The magnetization curve of a spin-(½, ½, 1) Heisenberg strip with three sites, six squares and one hexagon per cell

Each cell n ∈ ℤ has spins aₙ, bₙ and cₙ of lengths ½, ½ and 1 (ħ = 1), and

H = H₀ − h Sᶻ_total, with H₀ = Σₙ [aₙ·bₙ + aₙ·cₙ + cₙ·aₙ₊₂ + aₙ·aₙ₊₁ + bₙ·bₙ₊₁ + cₙ·cₙ₊₁].

Bound M, the ground state's Sᶻ per cell, for h ≥ 0.

Bounds on energies, M and h are rounded outwards (lower ones down, upper ones up). Widths come from the printed bounds.

Let e(h) be the ground-state energy per cell. At h = 4, the translates of

K = 0.5 a₂·b₂ + 0.5 a₃·b₃ + a₂·c₂ + c₁·a₃ + a₂·a₃ + b₂·b₃ + c₁·c₂ − 2 aᶻ₂ − 2 aᶻ₃ − 2 bᶻ₂ − 2 bᶻ₃ − 2 cᶻ₁ − 2 cᶻ₂

add up to H. The lowest sectors of K begin at −5.725 for total Sᶻ = 1 (30 states), −6.473 for 2 (17), −6.357 for 3 (6) and −5.25 for 4 (1). So e(4) ≥ −6.473.

Below, L ≤ e comes in the same way from clusters of up to ten spins, with optimized weights. These are separate certificates, which are not printed, and L(4) = −6.223 improves on the bound from K. A matrix-product state with ⟨H₀⟩ ≤ ε and magnetization m (both rounded safely) gives e ≤ U = ε − hm, rounded up. Reversing all spins shows that M ≥ 0 for h > 0. A ground state at h is a trial state at h′, so (h′ − h)M ≤ U(h) − L(h′), and the best h′ on each side gives the last column. A cluster certificate proves M = 2 for h > 6.215.

h | ε | m | U | L | proved M
0 | −3.4566 | 0 | −3.4566 | −3.668 | within ±0.36
0.5 | −3.4228 | 0.1256 | −3.4856 | −3.705 | 0 to 0.52
1 | −3.301 | 0.287 | −3.588 | −3.812 | 0 to 0.69
1.5 | −3.0771 | 0.4655 | −3.7753 | −4.004 | 0.07 to 0.87
2 | −2.735 | 0.6606 | −4.0562 | −4.272 | 0.24 to 1.03
2.5 | −2.2855 | 0.8606 | −4.437 | −4.638 | 0.43 to 1.20
3 | −1.8071 | 1.0351 | −4.9124 | −5.083 | 0.64 to 1.32
3.5 | −1.327 | 1.183 | −5.4675 | −5.632 | 0.82 to 1.45
4 | −0.8149 | 1.3196 | −6.0933 | −6.223 | 1.01 to 1.54
4.5 | −0.2488 | 1.4529 | −6.7868 | −6.919 | 1.15 to 1.68
5 | 0.3847 | 1.5862 | −7.5463 | −7.628 | 1.32 to 1.77
5.5 | 1.0891 | 1.7204 | −8.3731 | −8.46 | 1.49 to 1.88
6 | 1.9302 | 1.8664 | −9.2682 | −9.313 | 1.64 to 1.97
6.5 | 2.75 | 2 | −10.25 | −10.25 | 2

The trial magnetization rises at every step of this grid until it saturates.

At h = 3, the rows 2 and 4 give (−4.272 + 4.9124)/1 ≤ M ≤ (−4.9124 + 6.223)/1. That interval depends on the cluster (a run of sites in the order a₁, b₁, c₁, a₂, …) as follows.

best of up to three clusters of each length, by the sum of both L | L(2) | L(4) | M(3) | width, as a part of saturation | time
c₁…b₃ | −4.726 | −6.473 | 0.18 to 1.57 | 70% | 0.1 s
c₁…c₃ | −4.435 | −6.37 | 0.47 to 1.46 | 50% | 0.4 s
c₁…a₄ | −4.331 | −6.282 | 0.58 to 1.37 | 40% | 1 s
c₁…b₄ | −4.292 | −6.279 | 0.62 to 1.37 | 38% | 2 s
first table (up to 10 spins) | −4.272 | −6.223 | 0.64 to 1.32 | 34% | 5 s

The rounded table can't prove an exactly flat plateau, but it limits how wide one can be. A state of magnetization M has ⟨H₀⟩ ≥ L + hM for every row of the first table. To be a ground state it must lie at or below every trial energy, which is possible only between the fields listed here for chosen values of M.

M | ⟨H₀⟩ ≥ | lowest h | highest h
0 | −3.668 | 0 | (−3.0771 + 3.668)/0.4655 ≤ 1.27
1 | −2.083 | (−2.083 + 2.735)/(1 − 0.6606) ≥ 1.92 | (−0.8149 + 2.083)/(1.3196 − 1) ≤ 3.97